Slicing a valley into transverse oscillators

(a) A particle in two dimensions has H = −∇² + V with V = 3x⁴ + x²/2 + 36(y − x²/2)² (ħ²/2m = 1). E₀ is its lowest energy. Bound E₀ from below by solving for y at fixed x, and from above by a trial state.
(b) As in (a), with V = 4x⁴ + x²/2 + 36(y − x²/2)².

Bounds are rounded outwards (lower ones down, upper ones up). Gaps and percentages come from the rounded numbers as printed.

(a) At fixed x the y oscillator has energy at least 6. So E₀ is at least the lowest level of a particle on the line, for which now V = 3x⁴ + x²/2 + 6. Its ground state is even, so work on x > 0. For real W(x), integrating ‖ψ′ + Wψ‖² by parts gives H = A†A + U, with A = d/dx + W and U = V + W′ − W² (W(0) = 0 leaves no boundary term). As A†A ≥ 0, E₀ ≥ inf U, and a number lies under U if the difference can be written with no negative term.

With W = ax, U = 3x⁴ + (1/2 − a²)x² + a + 6, and inf U is largest near a = 1.56. For W = 3x/2,
  W′ = 3/2 and W² = 9x²/4
  U = 3x⁴ − 7x²/4 + 15/2
  U − 36/5 = 3x⁴ − 7x²/4 + 3/10 = 3(x² − 7/24)² + 43/960 ≥ 0
so E₀ ≥ 36/5 = 7.2.

With W = bx² + ax, U = (3 − b²)x⁴ − 2abx³ + (1/2 − a²)x² + 2bx + a + 6, and inf U is largest near a = 1.50 and b = 0.569. For W = x²/2 + 3x/2,
  W′ = x + 3/2 and W² = x⁴/4 + 3x³/2 + 9x²/4
  U = 11x⁴/4 − 3x³/2 − 7x²/4 + x + 15/2
  U − 112/15 = 11x⁴/4 − 3x³/2 − 7x²/4 + x + 1/30 = x(x − 7/10)²(11x/4 + 47/20) + (77/400)(x − 2/5)² + x/400 + 19/7500 ≥ 0
so E₀ ≥ 112/15 > 7.46.

Upper bound, in the plane. Under ψ², let x and y − κx²/2 be independent Gaussians with variances α and β, and means 0. The Gaussian has ⟨H⟩ = 1/(4α) + 1/(4β) + ακ²/(4β) + 9α² + α/2 + 36β + 27α²(1 − κ)², and α = 5/24, β = 1/12 and κ = 2/3 give E₀ ≤ 6/5 + 3 + 5/18 + 95/192 + 3 + 25/192 = 2917/360 < 8.11.

So 7.46 ≤ E₀ ≤ 8.11, a gap of 8.1% of the zero-point energy. Numerically (uncertified) E₀ ≈ 8.000. On the same scale the lower bounds 7.20 and 7.46 miss it by 10% and 6.8%, and the upper by 1.4%. The problem on the line has its level near 7.652, so slicing causes 64% of the best lower bound's miss.

(b) At fixed x the y oscillator has energy at least 6. So E₀ is at least the lowest level of a particle on the line, for which now V = 4x⁴ + x²/2 + 6.

With W = ax, U = 4x⁴ + (1/2 − a²)x² + a + 6, and inf U is largest near a = 1.69. For W = 2x,
  W′ = 2 and W² = 4x²
  U = 4x⁴ − 7x²/2 + 8
  U − 463/64 = 4x⁴ − 7x²/2 + 49/64 = 4(x² − 7/16)² ≥ 0
so E₀ ≥ 463/64 > 7.23.

With W = bx² + ax, U = (4 − b²)x⁴ − 2abx³ + (1/2 − a²)x² + 2bx + a + 6, and inf U is largest near a = 1.62 and b = 0.666. For W = 2x²/3 + 5x/3,
  W′ = 4x/3 + 5/3 and W² = 4x⁴/9 + 20x³/9 + 25x²/9
  U = 32x⁴/9 − 20x³/9 − 41x²/18 + 4x/3 + 23/3
  U − 241/32 = 32x⁴/9 − 20x³/9 − 41x²/18 + 4x/3 + 13/96 = (x − 3/4)²(32x²/9 + 244x/81 + 13/54) + 8x³/81 ≥ 0
so E₀ ≥ 241/32 > 7.53.

Upper bound, in the plane. The Gaussian has ⟨H⟩ = 1/(4α) + 1/(4β) + ακ²/(4β) + 12α² + α/2 + 36β + 27α²(1 − κ)², and α = 3/16, β = 3/32 and κ = 5/8 give E₀ ≤ 4/3 + 8/3 + 25/128 + 33/64 + 27/8 + 2187/16384 < 8.22.

So 7.53 ≤ E₀ ≤ 8.22, a gap of 8.5% of the zero-point energy. Numerically (uncertified) E₀ ≈ 8.107. On the same scale the lower bounds 7.23 and 7.53 miss it by 11% and 7.1%, and the upper by 1.4%. The problem on the line has its level near 7.795, so slicing causes 54% of the best lower bound's miss.